# Squares that vanish on the high-spin state: the three half-filled orbitals of CN²⁺ at 1.01 Å, taken as a quartet

CN²⁺, with its nuclei 1.01 Å apart along z. We keep 3 electrons in 3 localized ROHF/cc-pVTZ orbitals of the quartet, and freeze the other 8. Half filled in the mean field: 1 = sp(C), 2 = πx(C–N), 3 = πy(C–N).

H = Σ h_pq E_pq + ½ Σ (pq|rs) (E_pq E_rs − δ_qr E_ps), where E_pq = a†_p↑ a_q↑ + a†_p↓ a_q↓. It is defined by these rounded integrals, in millihartree, with h_pq = h_qp and (pq|rs) = (qp|rs) = (rs|pq). Any others are zero.
h11 = −2446, h22 = −2595, h33 = −2595
(11|11) = 769, (11|22) = 484, (11|33) = 484, (22|22) = 648, (22|33) = 592, (33|33) = 648
(12|12) = 28, (13|13) = 28, (23|23) = 28

Proved bounds are rounded outwards. Means, estimates and other approximate numbers below are rounded one at a time, so a list of them can miss its exact total in the last digit, and one that shows as zero may just be small.

The determinant |↑↑↑⟩, with every spin up, is the only one with its spin, so it is an exact eigenstate. Its energy is E₀ = −2446 − 2595 − 2595 + 484 + 484 + 592 − 28 − 28 − 28 = −6160. Is it the lowest state of 3 electrons, and by how much? The aim is to decide that by writing H − E₀ as a sum of squares |A|² = A†A with nothing left over.

Diagonalizing in floating point finds no lower state, so try to prove that there is none.

## Which squares can appear

The squares must add up to zero in this state, so each A must annihilate it. Write E12 for E_pq with p = 1 and q = 2, n1 = E11 and T12 = E12 + E21. The state has no singlet pair to remove and no room to add one, so P_pp = a_p↓ a_p↑ and P_pq = a_q↓ a_p↑ + a_p↓ a_q↑ annihilate it, and so do their adjoints. No electron can move either, so E_pq − δ_pq annihilates it too. Operators that remove a triplet pair don't, so the repulsion of triplet pairs has to be disposed of in some other way. Between the pairs pq and rs it is (pr|qs) − (ps|qr), with the lower triangle
12: 456
13: 0, 456
23: 0, 0, 564

## Cancelling the triplet repulsion

Each electron has two partners, so for any symmetric matrix λ we may subtract λ(1) + λ(2) from the repulsion of every pair if we add 2 λ to h. With three orbitals, λ has just as many elements as the triplet matrix, and cancels it exactly. The diagonal needs λ_pp + λ_qq = (pp|qq) − (pq|pq), and the rest λ_pq = (pq|rr) − (pr|rq), where r is the third orbital:
λ11 = 174, λ22 = 282, λ33 = 282

What remains is H − E₀ = Σ M_xy P_x†P_y + f. Between the pairs pq and rs, M is half of (pr|qs) + (ps|qr) for the shifted repulsion:
P11: 421
P22: 28, 84
P33: 28, 28, 84
P12: 0, 0, 0, 28
P13: 0, 0, 0, 0, 28
P23: 0, 0, 0, 0, 0, 28
The one-electron part f vanishes in the high-spin state. With its highest level taken as zero, it is
f = 67 − 67 n1

## Paying for the one-electron part

Let N_s = Σ |P_pp|² + ½ Σ_{p<q} |P_pq|² count the singlet pairs. It equals (3.75 − S(S + 1))/2 for total spin S, and so does the same sum for the adjoints. Call the margin of a matrix the largest γ for which its quadratic form is still a sum of squares after subtracting γ N_s. It is the lowest eigenvalue between normalized pairs, which we round down and check exactly. M has the margin 56, but f favours pairing the electrons in its lowest eigenvectors, and has to be paid for first.

The squares of the adjoints supply one-electron terms. For different p, q and r,
P_pp P_pp† − P_pp† P_pp = 1 − n_p
P_pq P_pq† − P_pq† P_pq = 2 − n_p − n_q
P_pq P_pp† − P_pp† P_pq = −E_pq
P_rq P_rp† − P_rp† P_rq = −E_pq
So look for a symmetric Q with Σ Q_xy (P_y P_x† − P_x† P_y) = f, up to a multiple of the fixed number of electrons. Then what remains is Σ Q_xy P_y P_x† + Σ (M − Q)_xy P_x†P_y. The simplest solution pays for each level with its own P_pp, and for each hop with the P_pp of the lower of its two orbitals:
Q(P11, P11) = 67
Q has the margin 0 and M − Q has 56, so H − E₀ ≥ 56 N_s.

There are more unknowns than equations, so the other pairs can share the load. A numerical search for the largest total margin reaches about 56.0 (computed, not proved), and its rounded Q gains nothing over the simplest solution, so we keep the simplest one.

## Result

So it is proved that the multiplet with S = 3/2 is the only ground state of this Hamiltonian, as Hund's first rule would suggest, with the energy −6160 exactly, and that every other spin lies above it by at least the amount in the table. Only these orbitals take part, and they were optimized for one spin, so this doesn't settle the molecule's own spin.
The last column comes from diagonalizing in floating point, and isn't part of the proof.

| S | N_s | lower bound on its energy minus E₀ | computed |
| --- | --- | --- | --- |
| 1/2 | 1.5 | 84 | 84.0 |

# The same method for the three half-filled orbitals of CN²⁺ at 1.85 Å, taken as a quartet

CN²⁺, with its nuclei 1.85 Å apart along z. We keep 3 electrons in 3 localized ROHF/cc-pVTZ orbitals of the quartet, and freeze the other 8. Half filled in the mean field: 1 = σ(C–N), 2 = px(N), 3 = py(N).

H = Σ h_pq E_pq + ½ Σ (pq|rs) (E_pq E_rs − δ_qr E_ps), where E_pq = a†_p↑ a_q↑ + a†_p↓ a_q↓. It is defined by these rounded integrals, in millihartree, with h_pq = h_qp and (pq|rs) = (qp|rs) = (rs|pq). Any others are zero.
h11 = −2064, h22 = −2333, h33 = −2333
(11|11) = 506, (11|22) = 438, (11|33) = 438, (22|22) = 749, (22|33) = 674, (33|33) = 749
(12|12) = 23, (13|13) = 23, (23|23) = 38

The determinant |↑↑↑⟩, with every spin up, is the only one with its spin, so it is an exact eigenstate. Its energy is E₀ = −2064 − 2333 − 2333 + 438 + 438 + 674 − 23 − 23 − 38 = −5264. Is it the lowest state of 3 electrons, and by how much? The aim is to decide that by writing H − E₀ as a sum of squares |A|² = A†A with nothing left over.

Diagonalizing in floating point finds no lower state, so try to prove that there is none.

## Which squares can appear

The state has no singlet pair to remove and no room to add one, so P_pp = a_p↓ a_p↑ and P_pq = a_q↓ a_p↑ + a_p↓ a_q↑ annihilate it, and so do their adjoints. Operators that remove a triplet pair don't, so the repulsion of triplet pairs has to be disposed of in some other way. Between the pairs pq and rs it is (pr|qs) − (ps|qr), with the lower triangle
12: 415
13: 0, 415
23: 0, 0, 636

## Cancelling the triplet repulsion

Each electron has two partners, so for any symmetric matrix λ we may subtract λ(1) + λ(2) from the repulsion of every pair if we add 2 λ to h. The diagonal needs λ_pp + λ_qq = (pp|qq) − (pq|pq), and the rest λ_pq = (pq|rr) − (pr|rq), where r is the third orbital:
λ11 = 97, λ22 = 318, λ33 = 318

What remains is H − E₀ = Σ M_xy P_x†P_y + f. Between the pairs pq and rs, M is half of (pr|qs) + (ps|qr) for the shifted repulsion:
P11: 312
P22: 23, 113
P33: 23, 38, 113
P12: 0, 0, 0, 23
P13: 0, 0, 0, 0, 23
P23: 0, 0, 0, 0, 0, 38
The one-electron part f vanishes in the high-spin state. With its highest level taken as zero, it is
f = 173 − 173 n1

## Paying for the one-electron part

Let N_s = Σ |P_pp|² + ½ Σ_{p<q} |P_pq|² count the singlet pairs. It equals (3.75 − S(S + 1))/2 for total spin S, and so does the same sum for the adjoints. M has the margin 46, but f favours pairing the electrons in its lowest eigenvectors, and has to be paid for first.

The simplest solution pays for each level with its own P_pp, and for each hop with the P_pp of the lower of its two orbitals:
Q(P11, P11) = 173
Q has the margin 0 and M − Q has 46, so H − E₀ ≥ 46 N_s.

A numerical search for the largest total margin reaches about 46.0 (computed, not proved), and its rounded Q gains nothing over the simplest solution, so we keep the simplest one.

## Result

So it is proved that the multiplet with S = 3/2 is the only ground state of this Hamiltonian, as Hund's first rule would suggest, with the energy −5264 exactly, and that every other spin lies above it by at least the amount in the table. Only these orbitals take part, and they were optimized for one spin, so this doesn't settle the molecule's own spin.
The last column comes from diagonalizing in floating point, and isn't part of the proof.

| S | N_s | lower bound on its energy minus E₀ | computed |
| --- | --- | --- | --- |
| 1/2 | 1.5 | 69 | 69.0 |

# The same method for the three half-filled orbitals of CN²⁺ at 2.70 Å, taken as a quartet

CN²⁺, with its nuclei 2.70 Å apart along z. We keep 3 electrons in 3 localized ROHF/cc-pVTZ orbitals of the quartet, and freeze the other 8. Half filled in the mean field: 1 = pz(C), 2 = px(N), 3 = py(N).

H = Σ h_pq E_pq + ½ Σ (pq|rs) (E_pq E_rs − δ_qr E_ps), where E_pq = a†_p↑ a_q↑ + a†_p↓ a_q↓. It is defined by these rounded integrals, in millihartree, with h_pq = h_qp and (pq|rs) = (qp|rs) = (rs|pq). Any others are zero.
h11 = −1527, h22 = −2151, h33 = −2151
(11|11) = 649, (11|22) = 206, (11|33) = 206, (22|22) = 790, (22|33) = 709, (33|33) = 790
(12|12) = 1, (13|13) = 1, (23|23) = 41

The determinant |↑↑↑⟩, with every spin up, is the only one with its spin, so it is an exact eigenstate. Its energy is E₀ = −1527 − 2151 − 2151 + 206 + 206 + 709 − 1 − 1 − 41 = −4751. Is it the lowest state of 3 electrons, and by how much? The aim is to decide that by writing H − E₀ as a sum of squares |A|² = A†A with nothing left over.

Diagonalizing in floating point finds no lower state, so try to prove that there is none.

## Which squares can appear

The state has no singlet pair to remove and no room to add one, so P_pp = a_p↓ a_p↑ and P_pq = a_q↓ a_p↑ + a_p↓ a_q↑ annihilate it, and so do their adjoints. Operators that remove a triplet pair don't, so the repulsion of triplet pairs has to be disposed of in some other way. Between the pairs pq and rs it is (pr|qs) − (ps|qr), with the lower triangle
12: 205
13: 0, 205
23: 0, 0, 668

## Cancelling the triplet repulsion

Each electron has two partners, so for any symmetric matrix λ we may subtract λ(1) + λ(2) from the repulsion of every pair if we add 2 λ to h. The diagonal needs λ_pp + λ_qq = (pp|qq) − (pq|pq), and the rest λ_pq = (pq|rr) − (pr|rq), where r is the third orbital:
λ11 = −129, λ22 = 334, λ33 = 334

What remains is H − E₀ = Σ M_xy P_x†P_y + f. Between the pairs pq and rs, M is half of (pr|qs) + (ps|qr) for the shifted repulsion:
P11: 907
P22: 1, 122
P33: 1, 41, 122
P12: 0, 0, 0, 1
P13: 0, 0, 0, 0, 1
P23: 0, 0, 0, 0, 0, 41
The one-electron part f vanishes in the high-spin state. With its highest level taken as zero, it is
f = 302 − 302 n1

## Paying for the one-electron part

Let N_s = Σ |P_pp|² + ½ Σ_{p<q} |P_pq|² count the singlet pairs. It equals (3.75 − S(S + 1))/2 for total spin S, and so does the same sum for the adjoints. M has the margin 2, but f favours pairing the electrons in its lowest eigenvectors, and has to be paid for first.

The simplest solution pays for each level with its own P_pp, and for each hop with the P_pp of the lower of its two orbitals:
Q(P11, P11) = 302
Q has the margin 0 and M − Q has 2, so H − E₀ ≥ 2 N_s.

A numerical search for the largest total margin reaches about 2.0 (computed, not proved), and its rounded Q gains nothing over the simplest solution, so we keep the simplest one.

## Result

So it is proved that the multiplet with S = 3/2 is the only ground state of this Hamiltonian, as Hund's first rule would suggest, with the energy −4751 exactly, and that every other spin lies above it by at least the amount in the table. Only these orbitals take part, and they were optimized for one spin, so this doesn't settle the molecule's own spin.
The last column comes from diagonalizing in floating point, and isn't part of the proof.

| S | N_s | lower bound on its energy minus E₀ | computed |
| --- | --- | --- | --- |
| 1/2 | 1.5 | 3 | 3.0 |

# The same method for the three half-filled orbitals of NiAl²⁺ at 4.95 Å, taken as a quartet

NiAl²⁺, with its nuclei 4.95 Å apart along z. We keep 3 electrons in 3 localized ROHF/def2-TZVP orbitals of the quartet, and freeze the other 36. Half filled in the mean field: 1 = dxy(Ni), 2 = dz²(Ni), 3 = s(Ni).

H = Σ h_pq E_pq + ½ Σ (pq|rs) (E_pq E_rs − δ_qr E_ps), where E_pq = a†_p↑ a_q↑ + a†_p↓ a_q↓. It is defined by these rounded integrals, in millihartree, with h_pq = h_qp and (pq|rs) = (qp|rs) = (rs|pq). Any others are zero.
h11 = −2523, h22 = −2523, h33 = −1530, h23 = 11
(11|11) = 1044, (11|22) = 950, (11|33) = 427, (22|22) = 1043, (22|33) = 427, (33|33) = 338
(12|12) = 47, (13|13) = 8, (23|23) = 8
(11|23) = −7, (22|23) = −8, (33|23) = −1
(12|13) = −1

The determinant |↑↑↑⟩, with every spin up, is the only one with its spin, so it is an exact eigenstate. Its energy is E₀ = −2523 − 2523 − 1530 + 950 + 427 + 427 − 47 − 8 − 8 = −4835. Is it the lowest state of 3 electrons, and by how much? The aim is to decide that by writing H − E₀ as a sum of squares |A|² = A†A with nothing left over.

Diagonalizing in floating point finds no lower state, so try to prove that there is none.

## Which squares can appear

The state has no singlet pair to remove and no room to add one, so P_pp = a_p↓ a_p↑ and P_pq = a_q↓ a_p↑ + a_p↓ a_q↑ annihilate it, and so do their adjoints. Operators that remove a triplet pair don't, so the repulsion of triplet pairs has to be disposed of in some other way. Between the pairs pq and rs it is (pr|qs) − (ps|qr), with the lower triangle
12: 903
13: −6, 419
23: 0, 0, 419

## Cancelling the triplet repulsion

Each electron has two partners, so for any symmetric matrix λ we may subtract λ(1) + λ(2) from the repulsion of every pair if we add 2 λ to h. The diagonal needs λ_pp + λ_qq = (pp|qq) − (pq|pq), and the rest λ_pq = (pq|rr) − (pr|rq), where r is the third orbital:
λ11 = 451.5, λ22 = 451.5, λ33 = −32.5, λ23 = −6

What remains is H − E₀ = Σ M_xy P_x†P_y + f. Between the pairs pq and rs, M is half of (pr|qs) + (ps|qr) for the shifted repulsion:
P11: 141
P22: 47, 140
P33: 8, 8, 403
P12: 0, 0, 0, 47
P13: 0, 0, 0, −1, 8
P23: −1, −2, 5, 0, 0, 8
The one-electron part f vanishes in the high-spin state. With its highest level taken as zero, it is
f = 50 − 25 n1 − 25 n2 − T23

## Paying for the one-electron part

Let N_s = Σ |P_pp|² + ½ Σ_{p<q} |P_pq|² count the singlet pairs. It equals (3.75 − S(S + 1))/2 for total spin S, and so does the same sum for the adjoints. M has the margin 15.7, but f favours pairing the electrons in its lowest eigenvectors, and has to be paid for first.

The simplest solution pays for each level with its own P_pp, and for each hop with the P_pp of the lower of its two orbitals:
Q(P11, P11) = 25, Q(P22, P22) = 25, Q(P22, P23) = 1
Q has the margin −0.1 and M − Q has 15.6, so H − E₀ ≥ 15.5 N_s.

A numerical search for the largest total margin reaches about 15.8 (computed, not proved), and its rounded Q gains nothing over the simplest solution, so we keep the simplest one.

## Result

So it is proved that the multiplet with S = 3/2 is the only ground state of this Hamiltonian, as Hund's first rule would suggest, with the energy −4835 exactly, and that every other spin lies above it by at least the amount in the table. Only these orbitals take part, and they were optimized for one spin, so this doesn't settle the molecule's own spin.
The last column comes from diagonalizing in floating point, and isn't part of the proof.

| S | N_s | lower bound on its energy minus E₀ | computed |
| --- | --- | --- | --- |
| 1/2 | 1.5 | 23.25 | 23.8 |

# The same method for the four half-filled orbitals of TiAl⁻ at 2.10 Å, taken as a quintet

TiAl⁻, with its nuclei 2.10 Å apart along z. We keep 4 electrons in 4 localized ROHF/def2-TZVP orbitals of the quintet, and freeze the other 32. Half filled in the mean field: 1 = σ*(Ti–Al), 2 = πx(Ti–Al), 3 = πy(Ti–Al), 4 = pz(Al). Only the repulsion integrals that round to at least 3 millihartree in size are kept, and the mean field of the others is included in h.

H = Σ h_pq E_pq + ½ Σ (pq|rs) (E_pq E_rs − δ_qr E_ps), where E_pq = a†_p↑ a_q↑ + a†_p↓ a_q↓. It is defined by these rounded integrals, in millihartree, with h_pq = h_qp and (pq|rs) = (qp|rs) = (rs|pq). Any others are zero.
h11 = −514, h22 = −720, h33 = −720, h44 = −642, h14 = 47
(11|11) = 248, (11|22) = 162, (11|33) = 162, (11|44) = 133, (22|22) = 293, (22|33) = 265, (22|44) = 242, (33|33) = 293, (33|44) = 242, (44|44) = 288
(14|14) = 3, (23|23) = 14, (24|24) = 14, (34|34) = 14
(22|14) = −7, (33|14) = −7, (44|14) = −13

The determinant |↑↑↑↑⟩, with every spin up, is the only one with its spin, so it is an exact eigenstate. Its energy is E₀ = −514 − 720 − 720 − 642 + 162 + 162 + 133 + 265 + 242 + 242 − 3 − 14 − 14 − 14 = −1435. Is it the lowest state of 4 electrons, and by how much? The aim is to decide that by writing H − E₀ as a sum of squares |A|² = A†A with nothing left over.

Let E be the lowest energy. Diagonalizing in floating point puts it below E₀, so first prove that.

## A trial state

H is small enough to diagonalize numerically, so we use the ground state and its energy to choose a short trial state, allowing up to seven configurations and 26 determinants in all. For an upper bound, mix these configurations, where |2↑↑0⟩ means a†_1↑ a†_1↓ a†_2↑ a†_3↑ acting on the vacuum, and so on:
φ1 = |↑↑↑↓⟩ + |↑↓↑↑⟩ − 2|↓↑↑↑⟩
φ2 = |2↑↑0⟩
φ3 = |0↑↑2⟩
The determinant |↑↑↑↓⟩ has the energy −514 − 720 − 720 − 642 + 162 + 162 + 133 + 265 + 242 + 242 − 14 = −1404. By the Slater–Condon rules, the lower triangle of ⟨φi|H + 1404|φj⟩ is
φ1: −131
φ2: 99, 83
φ3: 60, 3, 159
Take ψ = 10 φ1 − 8 φ2 − 3 φ3. Then ⟨ψ|H + 1404|ψ⟩ = −25653 and ⟨ψ|ψ⟩ = 673, so E ≤ −1404 − 25653/673 ≤ −1442.1.

That is at least 7.1 below E₀, so the high-spin state isn't the ground state, and something must be left over. The same squares will then bound how much lower the other spins can be.

## Which squares can appear

The state has no singlet pair to remove and no room to add one, so P_pp = a_p↓ a_p↑ and P_pq = a_q↓ a_p↑ + a_p↓ a_q↑ annihilate it, and so do their adjoints. Operators that remove a triplet pair don't, so the repulsion of triplet pairs has to be disposed of in some other way. Between the pairs pq and rs it is (pr|qs) − (ps|qr), with the lower triangle
12: 162
13: 0, 162
14: 0, 0, 130
23: 0, 0, 0, 251
24: 7, 0, 0, 0, 228
34: 0, 7, 0, 0, 0, 228

## Cancelling the triplet repulsion

Each electron has three partners, so for any symmetric matrix λ we may subtract λ(1) + λ(2) from the repulsion of every pair if we add 3 λ to h. The least-squares choice is λ = (v − tr v/6)/2, where v_pq = Σ_r ((pq|rr) − (pr|rq)) is the mean field. Rounded, it is
λ11 = 34, λ22 = 127, λ33 = 127, λ44 = 100, λ14 = −7

That leaves a much smaller triplet repulsion w,
12: 1
13: 0, 1
14: 0, 0, −4
23: 0, 0, 0, −3
24: 0, 0, 0, 0, 1
34: 0, 0, 0, 0, 0, 1
Take w_pq,rs to be antisymmetric in p, q and in r, s. Up to one-electron terms, this repulsion is ¼ Σ w_pq,rs (E_rp − δ_rp)†(E_qs − δ_qs), summed over all four indices, which is a quadratic form in operators that annihilate the state. Its lowest eigenvalue is at least −1.4, so it becomes a sum of squares when 1.4 Σ |E_pq − δ_pq|² is added. That sum is four times the number of singlet pairs, so 5.6 comes off the energy of every singlet pair. The one-electron terms, ¾ Σ w_pr,qr E_pq, are −1.5 n1 − 0.75 n2 − 0.75 n3 − 1.5 n4, and they join h.

What remains is H − E₀ ≥ Σ M_xy P_x†P_y + f. Between the pairs pq and rs, M is half of (pr|qs) + (ps|qr) for the shifted repulsion, less 5.6 on the diagonal for each P_pp and 2.8 for each P_pq, as those have the squared norm 2:
P11: 174.4
P22: 0, 33.4
P33: 0, 14, 33.4
P44: 3, 14, 14, 82.4
P12: 0, 0, 0, 0, −2.3
P13: 0, 0, 0, 0, 0, −2.3
P14: 7, 0, 0, −6, 0, 0, −1.8
P23: 0, 0, 0, 0, 0, 0, 0, 9.7
P24: 0, 0, 0, 0, 0, 0, 0, 0, 11.7
P34: 0, 0, 0, 0, 0, 0, 0, 0, 0, 11.7
The one-electron part f vanishes in the high-spin state. With its highest level taken as zero, it is
f = 77.5 − 73.75 n1 − 3.75 n4 + 26 T14

## Paying for the one-electron part

Let N_s = Σ |P_pp|² + ½ Σ_{p<q} |P_pq|² count the singlet pairs. It equals (6 − S(S + 1))/2 for total spin S, and so does the same sum for the adjoints. M has the margin −5.1, but f favours pairing the electrons in its lowest eigenvectors, and has to be paid for first.

The simplest solution pays for each level with its own P_pp, and for each hop with the P_pp of the lower of its two orbitals:
Q(P11, P11) = 73.75, Q(P44, P44) = 3.75, Q(P11, P14) = −26
Q has the margin −15.2 and M − Q has −22.3, so H − E₀ ≥ −37.5 N_s.

A numerical search for the largest total margin reaches about −14.7 (computed, not proved), and its rounded Q is
Q(P11, P11) = 91, Q(P22, P22) = 0.25, Q(P33, P33) = 0.25, Q(P44, P44) = 11, Q(P12, P12) = 3, Q(P13, P13) = 3, Q(P14, P14) = 2, Q(P23, P23) = 14, Q(P24, P24) = 8, Q(P34, P34) = 8, Q(P11, P22) = 1, Q(P11, P33) = 1, Q(P11, P44) = 32, Q(P11, P14) = −12, Q(P44, P14) = −4, Q(P12, P24) = −5, Q(P13, P34) = −5
Q has the margin −0.7 and M − Q has −15.3, so H − E₀ ≥ −16 N_s.

## Result

So it is proved that the ground state of this Hamiltonian lies between 7.1 and 48 below the high-spin state, and that each spin obeys the bound in the table.
The last column comes from diagonalizing in floating point, and isn't part of the proof.

| S | N_s | lower bound on its energy minus E₀ | computed |
| --- | --- | --- | --- |
| 1 | 2 | −32 | −11.1 |
| 0 | 3 | −48 | 25.5 |